A strict-correlation bound on the ground state of five electrons hopping on 9 sites of a Lieb lattice

A finite lattice model has five spin-polarized electrons, at most one per site. The sites are A (2,0), B (0,1), C (1,1), D (2,1), E (3,1), F (4,1), G (2,2), H (1,3), J (2,3):

      A
  B C D E F
      G
    H J

The Coulomb pair energy 100/r is rounded to w = 100, 71, 50, 45, 35, 33, 32, 28, 25 at squared distances r² = 1, 2, 4, 5, 8, 9, 10, 13, 16. An attraction −w to each of D, F and J (−140 on the site itself) gives the rounded site energies v = A −178, B −110, C −178, D −240, E −245, F −225, G −245, H −173, J −225. With n_i counting the particles on site i, the Hamiltonian is Ĥ = T + Σ v_i n_i + W, where W is the total repulsion and T hops with amplitude −t = −10 along the bonds AD, BC, CD, DE, DG, EF, GJ, HJ. E₀ is its lowest eigenvalue.

Bounds are rounded outwards (lower ones down, upper ones up). Gaps come from the printed numbers.

The pair energies are
   B   C   D   E   F   G  H   J
A 45  71 100  71  45  50 32  33
B    100  50  33  25  45 45  35
C        100  50  33  71 50  45
D            100  50 100 45  50
E                100  71 35  45
F                     45 28  35
G                        71 100
H                           100

Upper bounds. Without hopping, a best configuration (list of occupied sites) is ABFGJ, with repulsion 45 + 45 + 50 + 33 + 25 + 45 + 35 + 45 + 35 + 100 = 458 and site energy −983, so E₀ ≤ −525. A trial vector from diagonalizing 126 states gives E₀ ≤ −550.18, with ⟨n⟩ = A 0.36, B 0.47, C 0.50, D 0.30, E 0.52, F 0.99, G 0.74, H 0.34, J 0.80 (rounding makes them total 5.02). Gaps are relative to the 25.18 that hopping gains.

Lower bounds. For any potential u, Ĥ = (T + Σ (v_i + u_i) n_i) + (W − Σ u_i n_i). The first part describes free fermions, and is at least the sum of its lowest filled levels, which are rounded down here. The second is classical, and is at least its minimum over the 126 configurations.
1. Take u = 0. The filled levels sum to −259.61 − 249.25 − 234.50 − 222.02 − 219.78 = −1185.16. The classical minimum is 423, at ABFHJ. So E₀ ≥ −762.16 (gap 842%).
2. Take u = −v, which leaves bare hopping. The filled levels sum to −22.06 − 13.38 − 10.00 − 5.87 + 0.00 = −51.31. The classical minimum is 458 − 983 = −525, at ABFGJ (tied with CEFHJ). So E₀ ≥ −576.31 (gap 104%).
3. Take the mean field of the trial occupations, Σ_{j≠i} w_ij ⟨n_j⟩, rounded and shifted: u = (60, 18, 85, 158, 114, 0, 108, 68, 50). The filled levels sum to −226.06 − 178.82 − 137.43 − 131.41 − 120.00 = −793.72. The classical minimum is 595 − 466 = 129, at BDEGH. So E₀ ≥ −664.72 (gap 455%).
4. Maximize over u, which is Kohn–Sham theory with the strictly correlated functional, and round: u = (64, 0, 70, 131, 128, 58, 130, 59, 97). The filled levels sum to −169.00 − 138.01 − 130.04 − 118.33 − 114.78 = −670.16. The classical minimum is 528 − 419 = 109, at ABEGJ (tied with ABFGJ, ACFGJ, ADFHJ, AEFGH, BDEFJ, CEFGH and CEFHJ). So E₀ ≥ −561.16 (gap 44%).

Before u is rounded, mixtures of the free ground states and of the classical minima share one density, A 0.25, B 0.51, C 0.46, D 0.43, E 0.76, F 0.99, G 0.50, H 0.37, J 0.73 (uncertified). The determinant of the filled levels is itself a trial state, with energy at most −543.6. The gap of 10.98 has two sources: the trial vector lies 3.47 above step 4's sum of levels and 7.51 above its classical minimum. Eight of the vector's likeliest configurations are
configuration | repulsion W | Σu | W − Σu above its minimum | probability
ABFGJ | 458 | 349 | 0 | 0.126
CEFGJ | 595 | 483 | 3 | 0.119
ACFGJ | 528 | 419 | 0 | 0.106
BEFGJ | 534 | 413 | 12 | 0.087
CEFGH | 554 | 445 | 0 | 0.068
BDFGJ | 535 | 416 | 10 | 0.062
CEFHJ | 521 | 412 | 0 | 0.058
BDEFJ | 523 | 414 | 0 | 0.058

Changing the hopping, with u optimized anew and each gap relative to that hopping's gain:
t | E₀ ≥, with u = 0 | E₀ ≥, best u | E₀ ≤ | gap
2 | −757.3 | −530.30 | −526.97 | 169%
5 | −758.3 | −540.99 | −533.54 | 87%
10 | −762.2 | −561.16 | −550.18 | 44%
20 | −777.3 | −603.37 | −591.41 | 18%
50 | −873.4 | −746.10 | −732.79 | 6.4%
200 | −1619.6 | −1507.83 | −1491.40 | 1.7%